OH⁸⁺ at a bond length of 1, lowest δ state: bounding the mean distance from the nucleus of charge 8 from both sides by a moment bootstrap

An electron moves around two fixed nuclei on the z axis: A, of charge 8, at z = −0.5, and B, of charge 1, at z = 0.5. Its distances are a from A and b from B. E is the lowest level with angular momentum 2 about the z axis. In atomic units, without the constant Coulomb energy between A and B,
  H = −∇²/2 + V, with V = −8/a − 1/b.
Take it as known from a trial state that E ≤ −4.24244. The trial state's other means are not bounds, however. The task is to bound the mean distance from the nucleus of charge 8 in the exact state, without a basis set.

Use the prolate spheroidal coordinates λ = a + b and μ = a − b, and let p = λ² − μ², so that λ ≥ 1, −1 ≤ μ ≤ 1 and V = 14μ/p − 18λ/p. The lowest state is unique and has no nodes beyond those that its symmetry forces, so it is χ times a function of λ and μ, where χ = (x + iy)². As ∇²χ = 0, ∇²(χf) = χΔf, where Δf = ∇²f + 2∇χ·∇f/χ. Then
  |∇λ|² = 4(λ² − 1)/p, |∇μ|² = 4(1 − μ²)/p, ∇λ·∇μ = 0, Δλ = 24λ/p, Δμ = −24μ/p.
The quantity to bound is the mean of O = λ/2 + μ/2. In the trial state, which comes from a large variational calculation, this mean is about 1.245 (computed).

Let ψ be the lowest state, ⟨X⟩ the mean of X with weight |ψ|², and g = ∇ ln(ψ/χ). For any function f, ⟨f(H − E)⟩ = 0, which after integrating by parts reads
  ⟨f|g|²/2 + f(V − E) − Δf/4⟩ = 0.
For any vector field Y, integrating by parts gives
  ⟨Y·g + div Y/2⟩ = 0,
where div includes the weight |χ|², so that div(h∇v) = ∇h·∇v + hΔv. Here Y and ∇f must stay bounded near the charges, have no jumps, and grow at most like a power, so that no boundary term is left. The bootstrap keeps a few of these identities, forgets that they come from a wave function, and allows any probability distribution of the configuration and of g that satisfies them. The bound is the most extreme mean of any allowed distribution. An identity that this distribution already satisfies can't improve it alone. One that it violates may not either, if other distributions tie with it. To prove a bound, add the identities with multipliers, so that f and Y become sums. Completing the square in g gives
  ⟨f(V − E) − Δf/4 + div Y/2 − |Y|²/(2f)⟩ ≤ 0, provided that f ≥ 0.
As f ≥ 0, this stays true with E raised to −4.24244. Call the function in these brackets U. Then if O + U ≥ C everywhere, ⟨O⟩ ≥ C, and if O − U ≤ C everywhere, ⟨O⟩ ≤ C. “Proved” means that this was verified rigorously for all configurations by Bernstein subdivision. Proved bounds are rounded outwards. Limits are for ε → 0⁺, and a vanishing probability can still add to a mean that is large there. The distributions are rounded, so they meet even the kept identities only to within about 3% of their terms.

Each round scans a list of 26 simple identities for single additions, taking each f with its matching Y. It also looks for groups, by adding all the identities up to some degree and, if they gain, dropping the least useful in turn. It sets aside additions that gain too little, are numerically doubtful, or would bring more than 6 new identities or 14 in all. Of the rest it keeps the one with the largest estimate of ln(old gap/new gap)/(n + 1), even if another has a better bound. Here n is the number of identities added, and the gap is to the trial state's mean of O. Any other additions shown are picked afterwards, and only if their bounds are worse and don't nearly tie. The tests on the distributions also come afterwards, and play no part in the choice.

First the lower bound. Start with (1) and (2):
  (1) f = 1: ⟨|g|²⟩/2 + 14⟨μ/p⟩ − 18⟨λ/p⟩ − E = 0.
  (2) Y = ∇λ: ⟨∇λ·g⟩ + 12⟨λ/p⟩ = 0.
With f = 0.01 and Y = 0.04∇λ, ⟨O⟩ ≥ 0.21 is proved.
The allowed distribution with the smallest ⟨O⟩ is about this one (computed), which no wave function has:
  probability 1 at λ = 1.43, μ = −1 (on the axis, 0.22 from A), with g = −4∇λ

Round 1. Some of the candidate identities, tested on this distribution with E = −4.24244:
  (3) Y = μ∇λ: ⟨μ∇λ·g⟩ + 12⟨λμ/p⟩ = 0.
    Here the left side is 16.0 − 16.4 ≈ −0.4.
  (4) Y = λ∇μ: ⟨λ∇μ·g⟩ − 12⟨λμ/p⟩ = 0.
    Here the left side is 0 + 16.4 ≈ 16.4.
  (5) Y = ∇μ: ⟨∇μ·g⟩ − 12⟨μ/p⟩ = 0.
    Here the left side is 0 + 11.5 ≈ 11.5.
Adding identities to those kept so far would give (computed):
  (3): no gain (meaning under about 1% of what is left to gain)
  (4): ⟨O⟩ ≥ 0.92
  (5): ⟨O⟩ ≥ 0.81
Keep (4). With f = 0.27 and Y = 0.5∇λ + 0.22λ∇μ, ⟨O⟩ ≥ 0.92 is proved.
The allowed distribution with the smallest ⟨O⟩ is about this one (computed), which no wave function has:
  probability 1 at λ = 2.24, μ = −0.39 (0.93 from A), with g = −1.85∇λ − 1.83∇μ
  probability 0.11ε at λ = 1, μ = ε − 1 (at A), with g = −1.85∇λ − 0.815∇μ

Round 2. Some of the candidate identities, tested on this distribution with E = −4.24244:
  (5) as above.
    Here the left side is −1.28 + 1.62 ≈ 0.34.
  (6) Y = μ∇μ: ⟨μ∇μ·g⟩ + 2⟨1/p⟩ − 14⟨μ²/p⟩ = 0.
    Here the left side is 0.50 + 0.52 − 1.21 ≈ −0.19.
  (7) f = λ: ⟨λ|g|²⟩/2 − 6⟨λ/p⟩ − 18⟨λ²/p⟩ + 14⟨λμ/p⟩ − E⟨λ⟩ = 0.
    Here the left side is 15.3 − 3.1 − 19.6 − 3.3 + 9.5 ≈ −1.2.
  (8) Y = λ∇λ: ⟨λ∇λ·g⟩ + 14⟨λ²/p⟩ − 2⟨1/p⟩ = 0.
    Here the left side is −13.7 + 15.2 − 0.5 ≈ 1.0.
Adding identities to those kept so far would give (computed):
  (5), (6), (7) and (8): ⟨O⟩ ≥ 1.11
  (7) and (8): ⟨O⟩ ≥ 1.00
  (6): ⟨O⟩ ≥ 0.93
  (5): ⟨O⟩ ≥ 0.99
Keep (5), (6), (7) and (8). Leaving one of them out would give, for example (computed):
  (5), (7) and (8) alone: ⟨O⟩ ≥ 1.06
  (5), (6) and (7) alone: ⟨O⟩ ≥ 1.01
With f = 1.234 + 0.0906λ and Y = (1.8 + 0.2λ)∇λ + (1.2 + 0.3λ − 0.1μ)∇μ, ⟨O⟩ ≥ 1.109 is proved.
The allowed distribution with the smallest ⟨O⟩ is about this one (computed), which no wave function has:
  probability 0.927 at λ = 2.36, μ = −0.45 (0.96 from A), with g = −1.57∇λ − 1.35∇μ
  probability 0.073 at λ = 2.36, μ = 1 (on the axis, 0.68 from B), with g = −1.57∇λ − 1.25∇μ
  probability 0.21ε at λ = 1/ε + 1, μ = 0 (far away, in the midplane), with g = −2.21∇λ − 3.31∇μ

Round 3. Some of the candidate identities, tested on this distribution with E = −4.24244:
  (9) Y = λ²∇μ: ⟨λ²∇μ·g⟩ − 12⟨λ²μ/p⟩ = 0.
    Here the left side is −4.14 + 4.13 ≈ −0.01.
  (10) Y = μ²∇μ: ⟨μ²∇μ·g⟩ + 4⟨μ/p⟩ − 16⟨μ³/p⟩ = 0.
    Here the left side is −0.151 − 0.247 − 0.004 ≈ −0.402.
  (11) f = λ³: ⟨λ³|g|²⟩/2 + 6⟨λ/p⟩ − 24⟨λ³/p⟩ − 18⟨λ⁴/p⟩ + 14⟨λ³μ/p⟩ − E⟨λ³⟩ = 0.
    Here the left side tends to +∞.
  (12) Y = λ³∇λ: ⟨λ³∇λ·g⟩ + 18⟨λ⁴/p⟩ − 6⟨λ²/p⟩ = 0.
    Here the left side tends to −∞.
  (3) as above.
    Here the left side is 1.77 − 1.75 ≈ 0.02.
Adding identities to those kept so far would give (computed):
  (9): no gain
  (10): ⟨O⟩ ≥ 1.136
  (11) and (12): ⟨O⟩ ≥ 1.184
  (3): no gain
Keep (11) and (12). With f = 2.8459 − 0.361λ + 0.0009λ³ and Y = (3.802 − 0.4λ + 0.0004λ³)∇λ + (3.1 − 0.226λ − 0.18μ)∇μ, ⟨O⟩ ≥ 1.183 is proved.
The allowed distribution with the smallest ⟨O⟩ is about this one (computed), which no wave function has:
  probability 0.626 at λ = 2.19, μ = −0.4 (0.90 from A), with g = −1.42∇λ − 1.3∇μ
  probability 0.34 at λ = 3.89, μ = −0.48 (1.7 from A), with g = −1.52∇λ − 1.54∇μ
  probability 0.031 at λ = 1.8, μ = 1 (on the axis, 0.40 from B), with g = −1.4∇λ − 1.14∇μ
  probability 0.003 at λ = 1, μ = −0.83 (between A and B, 0.085 from A), with g = −1.37∇λ − 1.22∇μ

Round 4. Some of the candidate identities, tested on this distribution with E = −4.24244:
  (10) as above.
    Here the left side is −0.129 − 0.237 + 0.045 ≈ −0.321.
  (3) as above.
    Here the left side is 1.93 − 1.73 ≈ 0.20.
  (13) f = μ: ⟨μ|g|²⟩/2 + 6⟨μ/p⟩ − 18⟨λμ/p⟩ + 14⟨μ²/p⟩ − E⟨μ⟩ = 0.
    Here the left side is −1.62 − 0.35 + 2.59 + 0.66 − 1.63 ≈ −0.35.
Adding identities to those kept so far would give (computed):
  (10): ⟨O⟩ ≥ 1.200
  (3) and (13): ⟨O⟩ ≥ 1.217
Keep (3) and (13). Leaving one of them out would give, for example (computed):
  (3) alone: ⟨O⟩ ≥ 1.194
  (13) alone: ⟨O⟩ ≥ 1.198
With f = 3.2697 − 0.373λ − 0.75μ + 0.002λ³ and Y = (4.39 − 0.4λ − μ + 0.002λ³)∇λ + (3.43 − 0.3λ − 1.06μ)∇μ, ⟨O⟩ ≥ 1.215 is proved.

Now the upper bound. Start with (1) and (2).
No bound is found with these alone, so the search first adds (4), (6), (7), (8) and (13).
With f = 0.034 + 0.39λ + 0.086μ and Y = (0.24 + 0.47λ)∇λ + (0.4λ − 0.11μ)∇μ, ⟨O⟩ ≤ 1.288 is proved.
The allowed distribution with the largest ⟨O⟩ is left out, because once rounded it would make an addition that gains look useless.

Round 1. Some of the candidate identities:
  (14) f = μ²: ⟨μ²|g|²⟩/2 − 2⟨1/p⟩ + 14⟨μ²/p⟩ − 18⟨λμ²/p⟩ + 14⟨μ³/p⟩ − E⟨μ²⟩ = 0.
  (15) Y = μ²∇λ: ⟨μ²∇λ·g⟩ + 12⟨λμ²/p⟩ = 0.
Adding identities to those kept so far would give (computed):
  (14) and (15): ⟨O⟩ ≤ 1.267
  (5): ⟨O⟩ ≤ 1.284
  (9): ⟨O⟩ ≤ 1.281
  (15): ⟨O⟩ ≤ 1.275
  (3): no gain
Keep (14) and (15). With f = 0.0197 + 0.4414λ + 0.084μ + 0.025μ² and Y = (0.236 + 0.55λ + 0.005μ²)∇λ + (0.46λ − 0.076μ)∇μ, ⟨O⟩ ≤ 1.268 is proved.
The allowed distribution with the largest ⟨O⟩ is about this one (computed), which no wave function has:
  probability 0.685 at λ = 2.18, μ = −0.26 (0.96 from A), with g = −1.49∇λ − 1.06∇μ
  probability 0.19 at λ = 5.25, μ = −0.32 (2.5 from A), with g = −1.35∇λ − 1.05∇μ
  probability 0.077 at λ = 2.3, μ = −1 (on the axis, 0.65 from A), with g = −1.54∇λ − 1.16∇μ
  probability 0.048 at λ = 2.66, μ = 1 (on the axis, 0.83 from B), with g = −1.31∇λ − 0.881∇μ

Round 2. Some of the candidate identities, tested on this distribution with E = −4.24244:
  (5) as above.
    Here the left side is −0.604 + 0.603 ≈ −0.001.
  (10) as above.
    Here the left side is −0.042 − 0.201 + 0.206 ≈ −0.037.
  (16) f = λ²: ⟨λ²|g|²⟩/2 + 2⟨1/p⟩ − 14⟨λ²/p⟩ − 18⟨λ³/p⟩ + 14⟨λ²μ/p⟩ − E⟨λ²⟩ = 0.
    Here the left side is 35.0 + 0.4 − 14.5 − 51.9 − 3.9 + 39.2 ≈ 4.3.
  (9) as above.
    Here the left side is −3.47 + 3.37 ≈ −0.10.
  (17) Y = λ²∇λ: ⟨λ²∇λ·g⟩ + 16⟨λ³/p⟩ − 4⟨λ/p⟩ = 0.
    Here the left side is −47.2 + 46.1 − 1.7 ≈ −2.8.
  (3) as above.
    Here the left side is 1.39 − 1.38 ≈ 0.01.
  (18) Y = λμ∇μ: ⟨λμ∇μ·g⟩ + 2⟨λ/p⟩ − 14⟨λμ²/p⟩ = 0.
    Here the left side is 0.37 + 0.83 − 1.23 ≈ −0.03.
  (19) Y = λμ∇λ: ⟨λμ∇λ·g⟩ + 14⟨λ²μ/p⟩ − 2⟨μ/p⟩ = 0.
    Here the left side is 3.94 − 3.93 + 0.10 ≈ 0.11.
Adding identities to those kept so far would give (computed):
  (3): ⟨O⟩ ≤ 1.2645
  (5): ⟨O⟩ ≤ 1.2662
  (18): ⟨O⟩ ≤ 1.2658
  (19): no gain
  (5), (9), (10), (16) and (17): ⟨O⟩ ≤ 1.2521
Keep (5), (9), (10), (16) and (17). Leaving one of them out would give, for example (computed):
  (5), (9), (10) and (16) alone: ⟨O⟩ ≤ 1.2546
  (5), (10), (16) and (17) alone: ⟨O⟩ ≤ 1.2545
With f = 1.6463 + 0.0314λ + 0.085μ + 0.0715λ² − 0.12μ² and Y = (2.2995 + 0.06λ + 0.1λ² − 0.19μ²)∇λ + (2 − 0.09λ − 0.3114μ + 0.1λ² − 0.2μ²)∇μ, ⟨O⟩ ≤ 1.2524 is proved.

Together, 1.215 ≤ ⟨O⟩ ≤ 1.2524.